Random isotopes in a harmonic body-centred cubic lattice: the zero-point energy

Atoms of mass 1 on an infinite body-centred cubic lattice move in three dimensions. A spring along the unit vector d costs ½K(d·(x_i − x_j))², with K = 1 to first neighbours (4 springs per atom). Independently, with probability 1/2, each atom has its mass multiplied by 1/4.
Bound the quantum ground-state energy per atom, e, with ħ = 1.

Bounds and ranges, including those in percent, are rounded outwards (lower ends down, upper ends up). Gaps and other percentages come from the printed bounds.

Let ξ = 1 or 4 be the factor on an atom's inverse mass, so that ξ_k = ⟨ξᵏ⟩ = 5/2, 17/2, 65/2, 257/2. With D the force-constant matrix in mass-weighted coordinates, e = ½ tr √D per atom. This is 2.28693 to 2.28990 if every ξ = 1, and 4.57386 to 4.57980 if every ξ = 4. It is jointly concave in the ξ's and, as a trace norm, jointly convex in their square roots. By Jensen's inequality, the uniform crystal with ξ = 5/2 gives e ≤ 3.6207, and that with ξ = 9/4 = ⟨√ξ⟩² gives e ≥ 3.4303. The latter is also the energy of two pure domains, up to rounding.

At most μ₀ = 3 modes per atom can have ω > 0. The moments μ_k = tr Dᵏ per atom are sums over closed walks on the atoms. Staying has the matrix weight Σ K ddᵀ/m, and stepping along a spring −K ddᵀ/m. Using one atom j times brings a factor ξ_j:
μ₁ = 8ξ₁ = 20
μ₂ = (64/3)ξ₂ + 8ξ₁² = 694/3
μ₃ = (512/9)ξ₃ + 64ξ₁ξ₂ = 28880/9
μ₄ = (4096/27)ξ₄ + (2048/9)ξ₁ξ₃ + (1096/9)ξ₂² + (80/3)ξ₁²ξ₂ + (32/27)ξ₁⁴ = 434198/9

Now 2e sums ω over the modes, and μ_k sums ω²ᵏ. By Hölder's inequality, e ≤ ½√(μ₀μ₁) ≤ 3.8730 and e ≥ ½√(μ₁³/μ₂) ≥ 2.9403. Polynomials that are nonnegative for ω ≥ 0 and have no odd power beyond ω, summed over the modes, do better:
(ω − 1.5)²(ω − 4)²(ω² + 11ω + 36.25) = ω⁶ − 42.5ω⁴ + 841.5625ω² − 1996.5ω + 1305 ≥ 0, so 3993e ≤ 1305μ₀ + 841.5625μ₁ − 42.5μ₂ + μ₃, or e ≤ 3.5371.
ω(ω − 2)²(ω − 4)²(11ω³ + 132ω² + 556ω + 864) = 11ω⁸ − 456ω⁶ + 6576ω⁴ − 47360ω² + 55296ω ≥ 0, so 110592e ≥ 47360μ₁ − 6576μ₂ + 456μ₃ − 11μ₄, or e ≥ 3.2418.

Such polynomials with n double roots need the moments up to μ_2n, and the best roots are Gauss nodes. The moments are exact, from an expansion in the fluctuations of ξ with the listed number of terms.
n | μ_2n/μ_(2n−1) | terms | e ≥ | e ≤ | gap/upper bound | seconds from n − 1 to n
2 | 15.0 | 1872 | 3.262 | 3.532 | 7.6% | 0.01
3 | 16.3 | 20080 | 3.366 | 3.483 | 3.4% | 0.08
4 | 17.0 | 201408 | 3.402 | 3.467 | 1.9% | 0.6
5 | 17.5 | 1936304 | 3.4213 | 3.4590 | 1.1% | 9
The moments haven't caught up with the lower bound from uniform crystals, and 3.4303 ≤ e ≤ 3.4590.

The random mixture lies at most 0.84% above two pure domains. At other probabilities, with n = 4 or the domains for the lower bound:
probability | μ₁ | μ₂ | e ≥ | e ≤ | excess over domains
0.1 | 10.4 | 5014/75 | 2.5156 (domains) | 2.5386 | at most 0.92%
0.25 | 14 | 755/6 | 2.858 (domains) | 2.889 | at most 1.1%
0.75 | 26 | 2075/6 | 4.002 (domains) | 4.033 | at most 0.78%
0.9 | 29.6 | 31414/75 | 4.3451 (domains) | 4.3671 | at most 0.51%